Foreseeing from small pieces where a 2-RDM bound needs help: 8 electrons in 8 orbitals of trimethylaluminium with its C1–Al, Al–C3 and Al–C4 bonds stretched to 2.70 Å

Trimethylaluminium (C₃H₉Al, SMILES C[Al](C)C, with its heavy atoms numbered from the left), with its C1–Al, Al–C3 and Al–C4 bonds stretched from 1.99 to 2.70 Å. Bond lengths in Å: C4–H12 1.10. We keep 8 electrons in 8 localized RHF/6-31G* orbitals, and freeze the other 32. Filled in the mean field: 1 = σ(C4–H12), 2 = σ(C1–Al), 3 = σ(Al–C3), 4 = σ(Al–C4). Empty: 5 = sp(C1) − s(Al) + sp(C3) + sp(C4), 6 = σ*(C1–Al), 7 = σ*(Al–C4), 8 = σ*(C4–H12).

H = Σ h_pq E_pq + ½ Σ (pq|rs)(E_pq E_rs − δ_qr E_ps), where E_pq = a_p†a_q + b_p†b_q, and a and b annihilate up and down electrons. Our bounds are for this finite model, defined by these rounded integrals, with h_pq = h_qp, (pq|rs) = (qp|rs) = (rs|pq) and all others zero. Repulsion integrals under 15 were replaced by their mean field. All energies are in millihartree.
h11 = −2533, h22 = −1837, h33 = −1850, h44 = −2261, h55 = −1779, h66 = −1589, h77 = −1735, h88 = −1662, h12 = 6, h13 = 2, h14 = −92, h18 = −138, h23 = −42, h24 = −42, h25 = 131, h26 = 17, h27 = −25, h34 = −42, h35 = 132, h36 = −80, h37 = 41, h45 = −109, h46 = −14, h47 = 132, h48 = −53, h56 = 67, h57 = 179, h58 = −24, h67 = −61, h68 = −3, h78 = 32
(11|11) = 686, (11|22) = 127, (11|33) = 134, (11|44) = 348, (11|55) = 214, (11|66) = 161, (11|77) = 234, (11|88) = 631, (22|22) = 445, (22|33) = 187, (22|44) = 187, (22|55) = 266, (22|66) = 305, (22|77) = 234, (22|88) = 127, (33|33) = 445, (33|44) = 187, (33|55) = 277, (33|66) = 262, (33|77) = 265, (33|88) = 132, (44|44) = 445, (44|55) = 266, (44|66) = 234, (44|77) = 303, (44|88) = 350, (55|55) = 281, (55|66) = 267, (55|77) = 268, (55|88) = 215, (66|66) = 298, (66|77) = 252, (66|88) = 159, (77|77) = 298, (77|88) = 236, (88|88) = 632
(14|14) = 17, (18|18) = 154, (25|25) = 60, (26|26) = 58, (27|27) = 19, (35|35) = 65, (36|36) = 35, (37|37) = 36, (45|45) = 60, (46|46) = 19, (47|47) = 57, (48|48) = 17, (56|56) = 72, (57|57) = 73, (67|67) = 20
(11|25) = −25, (11|27) = 19, (11|35) = −25, (11|36) = 19, (11|45) = 95, (11|47) = −75, (11|48) = 27, (11|56) = −28, (11|57) = −95, (11|67) = 21, (22|25) = 66, (22|26) = 31, (22|35) = −38, (22|37) = −31, (22|45) = −36, (22|46) = −23, (22|47) = 24, (22|56) = 100, (22|57) = 24, (22|67) = 16, (33|25) = −38, (33|27) = −30, (33|35) = 68, (33|36) = −19, (33|37) = 20, (33|45) = −38, (33|46) = 30, (33|56) = −73, (33|57) = 75, (33|67) = −33, (44|14) = 21, (44|18) = 69, (44|25) = −36, (44|26) = −24, (44|27) = 24, (44|35) = −38, (44|36) = 31, (44|45) = 66, (44|47) = −31, (44|56) = −27, (44|57) = −99, (44|67) = 17, (55|18) = 35, (66|35) = −16, (66|45) = −33, (66|47) = 25, (66|56) = 18, (77|18) = 41, (77|25) = −33, (77|26) = −26, (77|57) = −16, (88|25) = −25, (88|27) = 20, (88|35) = −25, (88|36) = 19, (88|45) = 98, (88|46) = −16, (88|47) = −79, (88|48) = 19, (88|56) = −28, (88|57) = −97, (88|67) = 21
(18|45) = 32, (18|47) = −29, (18|57) = −30, (25|26) = 52, (25|56) = 42, (26|56) = 21, (27|57) = −23, (35|36) = −37, (35|37) = 38, (35|56) = −31, (35|57) = 32, (35|67) = −22, (36|37) = −19, (36|57) = −23, (37|56) = −23, (45|47) = −52, (45|57) = −42, (46|56) = −23, (47|57) = 20

We want to raise a lower bound on the energy E of the lowest singlet. In a large molecule, trying every condition would be too slow. Can small pieces of it, as in the method of increments, tell us which to add? The variational 2-RDM (two-electron reduced density matrix) lower bound, or bootstrap, is a semidefinite program. Its unknowns are the one- and two-body moments (expectation values), and it minimizes ⟨H⟩ under conditions that the true state meets. The moments that it finds, the minimizer, need not be those of any state. They can be taken real, and averaged over spin rotations. We start with the sum rules ⟨N⟩ = 8, ⟨E_pq N⟩ = 8⟨E_pq⟩ and ⟨S²⟩ = 0, and with ⟨O†O⟩ ≥ 0 for every O that removes two electrons (the P condition), adds two (Q) or moves one (G). At each step we try several further conditions, and keep the cheapest that gains at least three quarters as much as the best.

For orbital 1, say, α1 = a1†a1, β1 = b1†b1, α1′ = 1 − α1, n1 = E11, m1 = 2 − n1, S1 is its spin, and z1, s1 and d1 project on zero, single and double occupation. A configuration lists the number of electrons in each orbital. The upper bound comes from a trial state, here the lowest singlet eigenvector, at −10380.678. Its main configurations, with their weights rounded down, are 22220000 86.9%, 20221100 1.5%, 22022000 1.5%, 22201010 1.5%, 22202000 1.1%, 20222000 1.1%. Numbers are computed in floating point unless they are called proved. Proved bounds are rounded outwards. Unproved energies and gains can be off by 1 in their last digit, as we round them so that they add up. Working uses the printed numbers, an expectation value given without working uses the unrounded moments, and a 0 may be a small number rounded.

We group each empty orbital with the filled one with which it has the largest exchange integral (pq|pq), which gives {1,8}, {2,6}, {3,5} and {4,7}. A piece is a few of these groups, with the other orbitals frozen at their mean-field occupations. P, Q and G are exact for two electrons or two holes, so the error starts with pairs of groups. We compare them with the lowest singlet of each such piece that has two to four empty orbitals.
piece | filled orbitals | largest integral that excites both | gap
{1,2,6,8} | σ(C4–H12) and σ(C1–Al) | none | 0.035
{1,3,5,8} | σ(C4–H12) and σ(Al–C3) | none | 0.034
{1,4,7,8} | σ(C4–H12) and σ(Al–C4) | (18|47) = −29 | 0.305
{2,3,5,6} | σ(C1–Al) and σ(Al–C3) | none | 0.373
{2,4,6,7} | σ(C1–Al) and σ(Al–C4) | none | 0.342
{3,4,5,7} | σ(Al–C3) and σ(Al–C4) | none | 0.348
If these errors simply added, the whole bound's would be 1.437.

Step 1. P, Q and G give −10389.650, which leaves a gap of 8.972. We show a few of the moments, rounded, in units of 10⁻⁴. We mostly pick ones that differ a lot from the trial state's, or that a test below depends on.
moment | meaning | trial state | minimizer
d6 | σ*(C1–Al) doubly occupied | 102 | 228
d7 | σ*(Al–C4) doubly occupied | 101 | 235
m2n7 | holes in σ(C1–Al) times electrons in σ*(Al–C4) | 63 | 603
n6n7 | electrons in σ*(C1–Al) times electrons in σ*(Al–C4) | 61 | 750
S5·S6 | spin correlation of orbital 5 and σ*(C1–Al) | −198 | −215
E65 | an electron from orbital 5 to σ*(C1–Al) | 9 | −17
E53² | a pair from σ(Al–C3) to orbital 5 | −2434 | −2781
Against the trial state, the minimizer changes the terms of H that move no electrons by +21.26. Among the others, it saves most on moving an electron from orbital 5 to σ*(C1–Al) (−2.91), then a pair from σ(Al–C3) to orbital 5 (−2.26), then an electron from σ(C1–Al) to σ*(C1–Al) (−2.03).
With K = n5 + n6 + n7 + n8 electrons excited, ⟨K(K − 1)⟩/⟨K⟩ would be 1 for double excitations alone. It is 1.14 in the trial state and 2.01 in the minimizer, whose excitations come in larger bunches.

To find the numbered tests, we scan thousands of simple inequalities at the minimizer, and pick a few that it breaks, favouring short ones with a large estimated gain.

(1) X = α5 + α6 − β6 takes integer values, so X(X − 1) ≥ 0.
⟨½X(X − 1)⟩ = ⟨β6 + α5α6 − α5β6 − α6β6⟩ = 328 + 49 − 192 − 228 = −43, which is impossible. The trial state gives 21.

(2) Let T = S5 + S6 + S7, the spin of orbital 5, σ*(C1–Al) and σ*(Al–C4), and X = s5 − s6 − s7. If just 5 is singly occupied, X = 1 and a spin is left over, so T² ≥ ¾. Otherwise X ≤ 0. So T² ≥ ¾X.
⟨T² − ¾X⟩ = ⟨(3/2) s6 + (3/2) s7 + 2 S5·S6 + 2 S5·S7 + 2 S6·S7⟩ = (3/2)(199) + (3/2)(195) + 2(−215) + 2(−206) + 2(39) = −173, which is impossible. The trial state gives 86.

Erdahl's T1 condition is ⟨O†O + OO†⟩ ≥ 0 for any sum O of products of three annihilators. The three-body terms cancel. T2 is like T1, but for products of a creator followed by two annihilators. Braces limit O to some orbitals. Doublet or quartet limits O to that spin. We can ask that a few orbitals have a positive reduced density matrix, with only the electron numbers and spins that the other orbitals can complete. Its higher moments are new unknowns, shared with any other condition on those orbitals.
A condition's cost is its number of Lagrange multipliers: one for an equation or inequality, and r(r + 1)/2 for each spin block with r rows, which makes 6304 for P, Q and G. Its gain is the rise in the bound when we add it and solve again. Its gain in its piece is defined in the same way, for the piece made of its own orbitals, with the conditions kept so far that lie there.
condition | cost | gain in its piece | gain
T1 on {1,2,6,8} | 220 | 0.018 | 0.034
T1 on {1,4,7,8} | 220 | 0.276 | 0.237
quartet T2 on {2,3,5,6} | 300 | 0.309 | 0.699
quartet T2 on {2,4,6,7} | 300 | 0.338 | 0.030
density matrix of {1,3,5,8} | 945 | 0.034 | 0.213
density matrix of {3,4,5,7} | 945 | 0.348 | 1.039
We keep the density matrix of {3,4,5,7}, and the gap falls to 7.933.

Step 2.
moment | meaning | trial state | minimizer
m1n8 | holes in σ(C4–H12) times electrons in σ*(C4–H12) | 334 | 376
m2n7 | holes in σ(C1–Al) times electrons in σ*(Al–C4) | 63 | 586
m4n8 | holes in σ(Al–C4) times electrons in σ*(C4–H12) | 40 | 186
n6n7 | electrons in σ*(C1–Al) times electrons in σ*(Al–C4) | 61 | 597
E53² | a pair from σ(Al–C3) to orbital 5 | −2434 | −2810
⟨K(K − 1)⟩/⟨K⟩ is 1.86, against 1.14 in the trial state.

The negative eigenvalues of the whole T1 matrix, over spin orbitals, add up to −5455 in those units, with most weight on products of the orbitals 257 (6%), 346 (6%), 456 (5%) and 236 (4%). Those of T2 add up to −22610, led by 6†57 (2%), 5†27 (2%), 7†56 (2%) and 2†45 (2%).

(3) X = α1′ + α4′ − α8 takes integer values, so X(X − 1) ≥ 0.
⟨½X(X − 1)⟩ = ⟨α8 + α1′α4′ − α1′α8 − α4′α8⟩ = 102 + 32 − 99 − 48 = −13, which is impossible. The trial state gives 0.1.

(4) This tests the amplitude for moving an electron from orbital 5 to σ*(C1–Al) with the T1 operators u = a2a5a7 and v = a2a6a7, writing (u,v) for ⟨u†v + vu†⟩.
(u,u) = ⟨α2α5α7 + α2′α5′α7′⟩ = ⟨α2′ − α2′α5 − α2′α7 + α5α7⟩ = 465 − 288 − 148 + 52 = 81
(v,v) = ⟨α2α6α7 + α2′α6′α7′⟩ = ⟨α2′ − α2′α6 − α2′α7 + α6α7⟩ = 465 − 221 − 148 + 149 = 245
(u,v) = ⟨−a6†a5α2′ + a6†a5α7⟩ = −189 + 8 = −181
For O = 3u + 2v, (O,O) = 9(81) + 4(245) + 12(−181) = −463, which is impossible. The trial state gives 168.

T2′ extends T2 by letting each of its two squares add its own single annihilators, on any of the same orbitals, to O.
condition | cost | gain in its piece | gain
T1 on {1,3,5,8} | 220 | 0.002 | 0.048
quartet T2 on {2,3,5,6} | 300 | 0.309 | 0.453
density matrix of {1,2,6,8} | 945 | 0.035 | 0.147
density matrix of {1,4,7,8} | 945 | 0.305 | 0.579
T1 on {1,2,3,5,6,8} | 2695 | 0.580 | 0.459
T2′ on {2,4,6,7} | 2928 | 0.342 | 0.137
We keep quartet T2 on {2,3,5,6}, and the gap falls to 7.480.

Step 3.
moment | meaning | trial state | minimizer
m2n5 | holes in σ(C1–Al) times electrons in orbital 5 | 927 | 1124
m2n7 | holes in σ(C1–Al) times electrons in σ*(Al–C4) | 63 | 546
n6n7 | electrons in σ*(C1–Al) times electrons in σ*(Al–C4) | 61 | 535
E64 | an electron from σ(Al–C4) to σ*(C1–Al) | 162 | 125
E53² | a pair from σ(Al–C3) to orbital 5 | −2434 | −2799
⟨K(K − 1)⟩/⟨K⟩ is 1.80, against 1.14 in the trial state.

(5) This tests the amplitude for moving an electron from orbital 5 to σ*(C1–Al) with the T1 operators u = a2a5a7, v = a2a6a7 and w = a4a5a7.
(u,u) = ⟨α2α5α7 + α2′α5′α7′⟩ = ⟨α2′ − α2′α5 − α2′α7 + α5α7⟩ = 460 − 283 − 140 + 52 = 89
(v,v) = ⟨α2α6α7 + α2′α6′α7′⟩ = ⟨α2′ − α2′α6 − α2′α7 + α6α7⟩ = 460 − 204 − 140 + 129 = 245
(w,w) = ⟨α4α5α7 + α4′α5′α7′⟩ = ⟨α4′ − α4′α5 − α4′α7 + α5α7⟩ = 494 − 319 − 209 + 52 = 18
(u,v) = ⟨−a6†a5α2′ + a6†a5α7⟩ = −191 + 4 = −187
(u,w) = ⟨−a4†a2 + a4†a2α5 + a4†a2α7⟩ = −92 + 58 + (−6) = −40
(v,w) = ⟨a2†a6†a5a4⟩ = 22
For O = 3u + 2v + w, (O,O) = 9(89) + 4(245) + 18 + 12(−187) + 6(−40) + 4(22) = −597, which is impossible. The trial state gives 176.

From here on, if no candidate gains much, we also try T2′ on one or two pieces of three groups, which we pick by an estimate on the whole molecule.
condition | cost | gain in its piece | gain
T1 on {1,2,6,8} | 220 | 0.018 | 0.046
T1 on {1,3,5,8} | 220 | 0.002 | 0.044
T1 on {2,4,6,7} | 220 | 0.338 | 0.000
density matrix of {1,4,7,8} | 945 | 0.305 | 0.589
T2′ on {3,4,5,7} | 2928 | 0.000 | 0.000
quartet T2 on {1,2,3,5,6,8} | 4095 | 0.061 | 0.222
quartet T2 on {1,3,4,5,7,8} | 4095 | 0.479 | 0.497
T2′ on {1,3,4,5,7,8} | 30201 | 0.684 | 1.010
T2′ on {2,3,4,5,6,7} | 30201 | 4.872 | 5.653
We keep T2′ on {2,3,4,5,6,7}, and the gap falls to 1.827.

Step 4.
moment | meaning | trial state | minimizer
z1 | σ(C4–H12) empty | 78 | 82
m1n6 | holes in σ(C4–H12) times electrons in σ*(C1–Al) | 11 | 126
m1n8 | holes in σ(C4–H12) times electrons in σ*(C4–H12) | 334 | 364
n6n8 | electrons in σ*(C1–Al) times electrons in σ*(C4–H12) | 10 | 126
E84² | a pair from σ(Al–C4) to σ*(C4–H12) | −175 | −550
Against the trial state, the minimizer changes the terms of H that move no electrons by +5.40. Among the others, it saves most on moving a pair from σ(Al–C4) to σ*(C4–H12) (−0.64), then an electron from orbital 5 to σ*(C1–Al) (−0.62), then an electron from orbital 5 to σ*(Al–C4) (−0.56).
⟨K(K − 1)⟩/⟨K⟩ is 1.32, against 1.14 in the trial state.

The negative eigenvalues of T1 add up to −1294, led by 148 (7%), 147 (5%), 128 (5%) and 158 (4%). Those of T2 add up to −5324, led by 5†18 (3%), 8†18 (2%), 4†14 (2%) and 4†18 (2%).

(6) This tests a diagonal element of T1 on σ(C4–H12) and σ*(C4–H12), with u = a1b1a8.
(u,u) = ⟨α1β1α8 + α1′β1′α8′⟩ = ⟨α8 + α1′β1′ − α1′α8 − β1′α8⟩ = 98 + 82 − 96 − 86 = −2, which is impossible. The trial state gives 1.4.

condition | cost | gain in its piece | gain
T1 on {1,3,5,8} | 220 | 0.002 | 0.087
quartet T2 on {2,4,6,7} | 300 | 0.338 | 0.000
quartet T2 on {3,4,5,7} | 300 | 0.000 | 0.000
T1 on {1,2,4,6,7,8} | 2695 | 1.051 | 0.237
T1 on {2,3,4,5,6,7} | 2695 | 0.006 | 0.016
T2′ on {1,2,6,8} | 2928 | 0.035 | 0.013
T2′ on {1,4,7,8} | 2928 | 0.305 | 0.298
T2′ on {1,3,4,5,7,8} | 30201 | 0.684 | 0.669
The last addition has raised the gain of T1 on {1,3,5,8} from 0.044 to 0.087. We keep T2′ on {1,3,4,5,7,8}, and the gap falls to 1.158.

At two of the four steps, a condition with the largest gain in its piece also gained most in the whole. These four additions cost 61647. Leaving out each addition in turn would lose 0.000, 0.000, 5.312 and 0.669. So the density matrix of {3,4,5,7}, for one, could now be dropped. For comparison, P, Q and G would leave 2.403 with all of T1 at a cost of 15792, or 0.277 with all of T2′ at a cost of 164856.

For the conditions that we kept, the Lagrange multipliers write H as a constant plus terms with nonnegative expectation values (a sum-of-squares certificate, too long to print). Rounding them and the trial state, checking in exact arithmetic and rounding the result outwards proves −10381.837 ≤ E ≤ −10380.678.
Evaluating the certificate in the trial state shows where the remaining gap is, rounded so as to add up: 0.031 in P, 0.081 in Q, 0.418 in G, 0.487 in T2′ on {2,3,4,5,6,7} and 0.141 in T2′ on {1,3,4,5,7,8}. The other conditions have under 0.001 each.